Driven Jaynes–Cummings model: second level of a sector

A doublet (σz = ±1, σ₊ = σ₋† = |↑⟩⟨↓|) couples to an untruncated oscillator a. In units of a's quantum,
H = a†a + 0.25σz + 0.6(aσ₊ + a†σ₋) + 0.5(σ₊ + σ₋).
Enclose the second-lowest eigenvalue E among the states that H connects to |0,↓⟩ (no quanta).

Bounds are rounded outwards (lower ones down, upper ones up). Gaps come from the printed numbers.

aσ₊ annihilates |0,↓⟩, and σ₊ and a†σ₋ alternately generate |0,↓⟩, |0,↑⟩, |1,↓⟩, |1,↑⟩, |2,↓⟩, …. In this chain d(n) = ⟨n|H|n⟩ and β(n) = ⟨n−1|H|n⟩², counting sites from 0.
|j,↓⟩: d(2j) = j − 0.25, β(2j) = 0.36j.
|j,↑⟩: d(2j+1) = j + 0.25, β(2j+1) = 0.25.
Thus d = −0.25, 0.25, 0.75, 1.25, 1.75, 2.25, 2.75, 3.25, … and β = 0, 0.25, 0.36, 0.25, 0.72, 0.25, 1.08, 0.25, ….

For any weight q > 0, a link can lower the energy by at most qψ(n)² + (β/q)ψ(n−1)², by a completed square. So H ≥ diag R, with R(n) = d(n) − q(n) − β(n+1)/q(n+1) and q(0) = 0. For the tail, q(2j) = 0.625j and q(2j+1) = 0.625 give
R(2j) = j − 0.25 − 0.625j − 0.4 = 0.375j − 0.65,
R(2j+1) = j + 0.25 − 0.625 − 0.576 = j − 0.951.
Beyond site 6, R(n) ≥ R(8) = 0.85 ≥ x = 0.053, so there the pivots of H − x, eliminated inwards by p(n) = d(n) − x − β(n+1)/p(n+1), are at least q(n). From q(7) = 0.625, rounding down:
p(6): 2.697 − 0.25/0.625 → 2.297
p(5): 2.197 − 1.08/2.297 → 1.726
p(4): 1.697 − 0.25/1.726 → 1.552
p(3): 1.197 − 0.72/1.552 → 0.733
p(2): 0.697 − 0.25/0.733 → 0.355
p(1): 0.197 − 0.36/0.355 → −0.818
p(0): −0.303 + 0.25/0.818 → 0.002
With one negative pivot, Sylvester's law of inertia allows at most one level below x, so E ≥ 0.053.

Cutting the chain after site 6 can only raise each level (Ritz). At x = 0.056, rounding up:
p(6): 2.694 → 2.694
p(5): 2.194 − 1.08/2.694 → 1.794
p(4): 1.694 − 0.25/1.794 → 1.555
p(3): 1.194 − 0.72/1.555 → 0.731
p(2): 0.694 − 0.25/0.731 → 0.353
p(1): 0.194 − 0.36/0.353 → −0.825
p(0): −0.306 + 0.25/0.825 → −0.002
Two are negative, so E < 0.056.

Likewise, with more digits and enough sites to converge, for levels 1 to 3:
level | uncoupled | lower | upper
1 | −0.25 | −0.6553 | −0.6552
2 | 0.25 | 0.0545 | 0.0546
3 | 0.75 | 0.5432 | 0.5433
Levels 2 and 3 stay at least 0.488 apart.

Levels 1 to 3 have the mean spacing D ≈ 0.599. Each row is a separate certificate, whose pivots keep more digits than the worked ones.
last site kept | lower (pivots) | upper (chain cut there) | gap/D | time
1 | −0.28 (tail) | 0.56 | 1.4 | 3 ms
2 | 0.02 | 0.19 | 0.28 | 2 ms
4 | 0.038 | 0.061 | 0.038 | 2 ms
5 | 0.0538 | 0.0558 | 0.0033 | 3 ms
7 | 0.054517 | 0.054528 | 1.8e-5 | 3 ms
9 | 0.054521162 | 0.054521183 | 3.5e-8 | 3 ms
(tail): set by the least R further out.

The uncertified eigenvector's largest weights are 34% on |1,↓⟩, 32% on |0,↓⟩ and 16% on |1,↑⟩, with ⟨a†a⟩ ≈ 0.609 and ⟨σz⟩ ≈ −0.432.